Second-order perturbation theory made rigorous: a lower bound on the ³D° energy of Cr¹⁸⁺

In Cr¹⁸⁺, N = 6 electrons move around a fixed nucleus of charge Z = 24. In atomic units their nonrelativistic Hamiltonian is H = Σ h_i + Σ 1/r_ij, with h = −½∇² − Z/r and the second sum over the 15 pairs. We bound E, the lowest energy with total spin S = 1, orbital angular momentum L = 2 and odd parity, in the continuum and not just in a basis set. H conserves those and the z components of S and L, so we fix them all. States and levels of H always mean those of this sector. Working is shown rounded, but the final bounds have been verified in interval arithmetic from the exact integrals. Bounds on E are rounded outwards, and the windows between them come from the printed numbers. Some other working uses unrounded values, so its last digits may not match, and a number printed as zero may only be small.

Shells and pairs
The levels of h are −Z²/2n², which is −288 for the K shell (1s) and −72 for the L shell (2s and 2p). Call everything orthogonal to them external, or X. There h ≥ −Z²/18 = −32.0. The lowest occupation of the shells is K²L⁴, with a one-electron energy of −(3/2)Z² = −864. Its only ³D° term comes from the configuration 1s² 2s 2p³. Call it Φ. Here are the hydrogenic pair states ψ, with the mean number of pairs that Φ has in each. The last column is the squared norm of the part of ψ/r₁₂ in which both electrons are external.
pair | number | ⟨r₁₂⟩ | ⟨1/r₁₂⟩ | both external
1s² ¹S | 1 | 0.09115 | 15.00 | 110
1s2s ¹S | 1/2 | 0.2571 | 5.564 | 20.9
1s2s ³S | 3/2 | 0.2609 | 4.510 | 0.569
1s2p ¹P° | 3/2 | 0.2128 | 6.237 | 10.9
1s2p ³P° | 9/2 | 0.2242 | 5.417 | 2.52
2s² ¹S | 0 | 0.3527 | 3.609 | –
2s2p ¹P° | 1/2 | 0.2803 | 4.594 | 7.39
2s2p ³P° | 5/2 | 0.3711 | 3.188 | 0.917
2p² ¹S | 0 | 0.2847 | 5.203 | –
2p² ³P | 3/2 | 0.3008 | 3.938 | 2.08
2p² ¹D | 3/2 | 0.2943 | 4.444 | 7.40
The pairs 2s² ¹S and 2p² ¹S have the same symmetry. The element between them is 0.07865 for r₁₂.

The upper bound
Summed over the pairs, the repulsion is 15.00 + (1/2)·5.564 + (3/2)·4.510 + (3/2)·6.237 + (9/2)·5.417 + (1/2)·4.594 + (5/2)·3.188 + (3/2)·3.938 + (3/2)·4.444 = 81.1, so the hydrogenic state has the energy −782.9. With Z − q in place of Z in its orbitals, it has −(3/2)(Z² − q²) + 3.380(Z − q). That is least at q = 1.13, and gives E ≤ −784.7. Hydrogenic orbitals with the separate charges 23.6 for 1s, 22.5 for 2s and 21.3 for 2p, made orthogonal in order of n, give E ≤ −786.1.

Floors under the other states
Bazley's inequality says that 1/r₁₂ ≥ Π(Π r₁₂ Π)⁻¹Π for any projector Π on pair states. For each pair we may choose Π according to where the other electrons are, since that commutes with everything that acts on the pair. Take Π to project on the KK, KL or LL pair states, whichever makes the number of K electrons 2. The resulting Hamiltonian conserves the occupation of the shells. With two K electrons, each pair within the K and L shells keeps a repulsion of 1/⟨r₁₂⟩. The exception is 2s² ¹S with 2p² ¹S, whose 2 × 2 matrix has to be inverted. That gives them 3.021 and 3.744, with −0.8348 between them. All other pairs keep nothing.

In K²L³X, the K and L electrons must have spin 1/2 or 3/2. Of such terms, 1s² 2s² 2p with 1s² 2p³ ²P° keeps the least repulsion, 10.97 + 3.889 + 3·3.833 + (1/2)·4.698 + (3/2)·4.460 + 3.021 + (1/2)·3.568 + (3/2)·2.695 = 44.2 in 1s² 2s² 2p, likewise 48.4 in 1s² 2p³, and −0.7 between them. The lower eigenvalue of that matrix is 44.1. In the same way, each other occupation that occurs in the sector has a floor under its energy.
occupation | one-electron energy ≥ | lowest term | repulsion kept | floor
K²L³X | −824.0 | 1s² 2s² 2p with 1s² 2p³ ²P° | 44.1 | −779.9
K²L²X² | −784.0 | 1s² 2s² with 1s² 2p² ¹S | 29.2 | −754.8
KL⁵ | −648.0 | – | 0 | −648.0
KL⁴X | −608.0 | – | 0 | −608.0
KL³X² | −568.0 | – | 0 | −568.0
L⁵X | −392.0 | – | 0 | −392.0
L⁴X² | −352.0 | – | 0 | −352.0
Of the remaining occupations that symmetry doesn't rule out, K²LX³ has the lowest floor, −725.3.
Φ itself keeps a repulsion of 64.4, for an energy of −799.6. So far, then, E ≥ −799.7.

Treating Φ exactly
We needn't give up any repulsion in Φ. Let μ = ⟨Φ|H|Φ⟩ = −782.9, and let R = (H − μ)Φ be the residual. Divide the states orthogonal to Φ into parts, such that H is at least the operator that equals μ + g_c on part c, and let w_c be the squared norm of R in that part. For a state aΦ + Σ χ_c, completing the square in each χ_c gives
⟨H − μ + x⟩ ≥ x|a|² + Σ [2 Re(a⟨χ_c|R⟩) + (x + g_c)|χ_c|²] ≥ [x − Σ w_c/(x + g_c)]|a|².
So E ≥ μ − x whenever every x + g_c is positive and x ≥ Σ w_c/(x + g_c). This is the Feshbach–Schur, or Löwdin, bound. Each gap g_c is a floor less μ.

Since Φ is an eigenstate of Σ h_i, R is just the part of (Σ 1/r_ij)Φ that is orthogonal to Φ. Its weight in KL³X² is (1/2)·20.9 + (3/2)·0.569 + (3/2)·10.9 + (9/2)·2.52 = 39.0. Its weight in K²L³X can be estimated from the spherical mean Y(r) of the potential that an outer electron feels from the others. The external part of Y times its orbital has a squared norm of ⟨Y²⟩ less the part within K and L, which is 565.9 − 497.0 = 69.0 for 2s and 653.6 − 588.7 = 64.9 for 2p. That adds up to 264 over the outer electrons, and with exchange and the other moves it is 219. Its whole squared norm is the variance σ² = 454, and the lowest gap is g = 3.0. Temple's inequality would give x = σ²/g = 150. Our inequality with a single part needs x(x + 3.0) = 454, or x = 19.8. But not all of R lies at the lowest floor. With one part for each occupation, x = 14.1:
part | weight w | gap g | w/(x + g)
K²L³X | 219 | 3.0 | 12.8
K²L²X² | 20.2 | 28.1 | 0.5
KL⁵ | 10.7 | 134.9 | 0.1
KL⁴X | 50.9 | 174.9 | 0.3
KL³X² | 39.0 | 214.9 | 0.2
L⁵X | 3.60 | 390.9 | 0.0
L⁴X² | 110 | 430.9 | 0.2

Step 1
We can divide a part further by the hydrogenic shell n of its external electrons, counting the continuum as n = ∞. Beyond shell n, each has h ≥ −Z²/2(n + 1)². At each step we try separating the next shell wherever we can, as far as n = 4 for one external electron and n = 3 for two.

Fixing the angular momentum l of a lone external electron fixes the parity of the others and limits their L, which can rule out their lowest term. In each part of K²L³X that isn't yet divided by l, we try separating the l with the most weight among those that would raise the floor.

The Hamiltonian H′ behind the floors discards D = H − H′ ≥ 0, whose mean in Φ is Δ = 81.1 − 64.4 = 16.7. With P = |Φ⟩⟨Φ|, our bound amounts to dropping (1 − P)D(1 − P). If we drop (1 − τP)D(1 − τP) instead, R is multiplied by τ, and Φ loses (1 − τ)²Δ. Writing s = Σ w_c/(x + g_c), the condition becomes x ≥ (1 − τ)²Δ + τ²s, which at the best τ is x ≥ sΔ/(s + Δ).

Of the seven divisions that we try, we list the best two.
try | x falls by
separate n = 3 in K²L³X | 2.6
separate l = 1 in K²L³X | 0.4
use the discarded repulsion | 5.0
So we use the discarded repulsion. Then x = 9.0, with s = 19.5.

Step 2
Of the seven divisions that we try, we list the best three.
try | x falls by
separate n = 3 in K²L³X | 1.4
separate l = 1 in K²L³X | 0.2
separate n = 3 in K²L²X² | 0.0
So we separate n = 3 in K²L³X. Then x = 7.6, with:
part | weight w | gap g | w/(x + g)
K²L³X with n = 3 for X | 71.7 | 3.0 | 6.7
K²L³X with n ≥ 4 for X | 147 | 17.0 | 6.0

Step 3
The floors don't need any repulsion in Φ. So where Π would put a pair's electron back in the L shell to make K²L⁴, we can instead project on pairs with that electron in shell n = 3. The largest eigenvalue of r₁₂ is under 13.62/Z with a K partner and 16.81/Z with an L partner, so that shell's floor in K²L³X rises by 24(2/13.62 + 3/16.81) = 7.8. But Φ then keeps only its KK repulsion, so Δ grows to 70.1.

Of the eight divisions that we try, we list the best three.
try | x falls by
separate l = 1 in K²L³X with n = 3 for X | 0.1
separate n = 4 in K²L³X | 0.3
separate l = 1 in K²L³X with n ≥ 4 for X | 0.1
let the n = 3 electron of K²L³X feel the repulsion | −1.5
So we separate n = 4 in K²L³X. Then x = 7.4, with:
part | weight w | gap g | w/(x + g)
K²L³X with n = 4 for X | 20.4 | 17.0 | 0.8
K²L³X with n ≥ 5 for X | 127 | 23.5 | 4.1

Step 4
Of the eight divisions that we try, we list the best three.
try | x falls by
separate l = 1 in K²L³X with n = 3 for X | 0.2
separate l = 1 in K²L³X with n ≥ 5 for X | 0.0
separate n = 3 in K²L²X² | 0.1
let the n = 3 electron of K²L³X feel the repulsion | −1.2
We keep a try only if it lowers x by at least 0.2, before rounding. Here none does, so we stop.

The proof
Take x = 7.4. The lowest gap of any state is 3.0, so every x + g_c is positive, and Σ w_c/(x + g_c) = 71.710/10.418 + 20.417/24.418 + 126.63/30.898 + 20.199/35.469 + 10.741/142.28 + 50.901/182.28 + 39.001/222.28 + 3.6001/398.28 + 110.35/438.28 = 13.18. With Δ = 16.73, that makes sΔ/(s + Δ) = 7.37 ≤ x. So E ≥ μ − 7.4, with μ ≥ −782.9.

Result
−790.3 ≤ E ≤ −786.1. The window of 4.2 is 5.2% of the hydrogenic state's repulsion, where Bazley's inequality alone left 13.6.